Replacing the long-range repulsion in a C₁₂H₁₀ non-Kekulé diradical with one square and one hexagon by a short-range lower bound

The molecule is C₁₂H₁₀, with the SMILES [CH2]C(=C)c1cccc2c1C([CH2])=C2. Its 12 carbons, numbered in that order, have one π orbital each, and the 13 bonds are 1–2–3, 4–5–…–11, 2–4, 4–9, 8–12 and 10–12. The Hamiltonian is H = −t Σ hᵢⱼ + U Σ nᵢ↑nᵢ↓ + Σ Vᵢⱼ(nᵢ − 1)(nⱼ − 1), where hᵢⱼ = Σσ (c†ᵢσ cⱼσ + h.c.) hops along a bond. Here t = 2.4 eV and U = 11.26 eV. The geometry is idealized as flat, with bonds of 1.4 Å, regular rings, radial bonds from the rings and 120° angles in the chains; 1–2–4–5 is trans. The last sum has each pair of atoms once. At r Å apart, Vᵢⱼ is Ohno's form U/√(1 + (Ur/14.4)²) rounded to 0.01 eV, which at the shortest distances gives 7.59 eV at 1.40 Å, 6.11 eV at 1.98 Å and 5.25 eV at 2.425 Å.

E₀ is the lowest energy of this finite Pariser–Parr–Pople model with 12 π electrons. How much of the repulsion can a short-range model keep, while staying below it as an operator?

Bounds are rounded outwards (lower ones down, upper ones up), and the uniform repulsion W is rounded down. Errors come from the printed numbers.

Up to one-body terms the repulsion is ½Σᵢⱼ Vᵢⱼnᵢnⱼ, with Vᵢᵢ = U. Some of its rows are:
atom 1: 11.26, 7.59, 5.25, 5.25, 3.67, 2.87, 2.77, 3.28, 4.68, 4.26, 4.42, 3.12
atom 2: 7.59, 11.26, 7.59, 7.59, 5.25, 3.67, 3.28, 3.67, 5.25, 4.01, 3.62, 3.16
atom 3: 5.25, 7.59, 11.26, 5.25, 4.68, 3.28, 2.77, 2.87, 3.67, 2.93, 2.72, 2.47
atom 4: 5.25, 7.59, 5.25, 11.26, 7.59, 5.25, 4.68, 5.25, 7.59, 4.81, 3.76, 4.01
atom 5: 3.67, 5.25, 4.68, 7.59, 11.26, 7.59, 5.25, 4.68, 5.25, 3.57, 2.84, 3.37
atom 6: 2.87, 3.67, 3.28, 5.25, 7.59, 11.26, 7.59, 5.25, 4.68, 3.37, 2.61, 3.57

Put xᵢ = nᵢ − 1, so that Σxᵢ = 0; all eigenvalues below are on such neutral vectors. If V − W is positive semidefinite on them, dropping ½x·(V − W)x can only lower the energy. This is Onsager's argument, and it leaves the repulsion W and a one-body potential. The simpler model's ground state, tried in the full H, also gives an upper bound. A uniform on-site W can be as large as V's least eigenvalue, 1.550 eV, whose charge pattern is (0.10, −0.27, 0.09, 0.46, −0.26, 0.20, −0.22, 0.37, −0.49, 0.34, −0.11, −0.22). With W = 1.55 eV, the dropped term's mean in H's numerical ground state is spread over V's eigenvectors as follows.

eigenvalue v | ⟨x²⟩ along it | ½(v − 1.55)⟨x²⟩
1.550 | 0.7619 | 0.000
2.114 | 0.5563 | 0.157
2.329 | 0.6420 | 0.250
3.023 | 0.5139 | 0.378
3.463 | 0.5044 | 0.482
4.585 | 0.3112 | 0.472
6.001 | 0.2580 | 0.574
7.551 | 0.1883 | 0.565
7.734 | 0.2360 | 0.730
15.207 | 0.0943 | 0.644
17.608 | 0.0692 | 0.556

A small semidefinite program then chooses, for each of three ranges, a W that is positive semidefinite on neutral vectors and makes that mean nearly least, and V − W ⪰ 0 is checked exactly after rounding. The longest-ranged W is not shown. The table has each entry where some W isn't 0.

atom or pair | V | W on-site | W up to one bond
1 | 11.26 | 4.21 | 4.44
2 | 11.26 | 0.24 | 4.41
3 | 11.26 | 4.91 | 5.50
4 | 11.26 | 1.02 | 4.06
5 | 11.26 | 2.09 | 4.01
6 | 11.26 | 1.49 | 5.31
7 | 11.26 | 2.88 | 4.80
8 | 11.26 | 0.28 | 3.26
9 | 11.26 | 1.69 | 3.68
10 | 11.26 | 0.11 | 3.63
11 | 11.26 | 4.96 | 5.34
12 | 11.26 | 3.83 | 4.46
1–2 | 7.59 | 0 | 1.38
2–3 | 7.59 | 0 | 1.70
2–4 | 7.59 | 0 | 1.25
4–5 | 7.59 | 0 | 1.05
4–9 | 7.59 | 0 | 1.25
5–6 | 7.59 | 0 | 1.59
6–7 | 7.59 | 0 | 1.87
7–8 | 7.59 | 0 | 1.25
8–9 | 7.59 | 0 | 0.80
8–12 | 7.59 | 0 | 1.01
9–10 | 7.59 | 0 | 0.93
10–11 | 7.59 | 0 | 1.40
10–12 | 7.59 | 0 | 0.92

Each interacting model's energy is certified by Barta's inequality in Lieb's cone of spin-reflection-positive states, in about 14 s. The best determinant found, which breaks spin symmetry with |n↑ − n↓| up to 0.69, gives −24.136 eV, which is 1.414 eV above the last row's upper bound. Errors are measured from that bound, as shares of this correlation energy.

W | largest eigenvalue of V − W | dropped term's mean in H's state | Σ⟨nᵢ↑nᵢ↓⟩ in the simpler model | E₀ ≥ | E₀ ≤ | lower bound's error
none (Hartree) | 17.61 | 8.014 | degenerate | −35.370 | – | 694%
uniform on-site | 16.06 | 4.808 | 2.51 | −31.259 | −24.361 | 404%
on-site | 15.45 | 3.910 | 2.35 | −30.063 | −24.773 | 319%
up to one bond | 11.02 | 1.657 | 2.21 | −27.361 | −25.364 | 128%
up to two bonds | 8.29 | 0.841 | 2.14 | −26.447 | −25.485 | 63%
all of V | 0.00 | 0.000 | 2.07 | −25.551 | −25.550 | –

Cutting V off in the fluctuations x, while keeping the one-body potential, isn't safe. Taking U alone or U and the bonds' Vᵢⱼ as W leaves least eigenvalues of −9.71 and −11.31 eV in V − W, and gives energies of about −14.929 and −39.835 eV, the first of which is above E₀.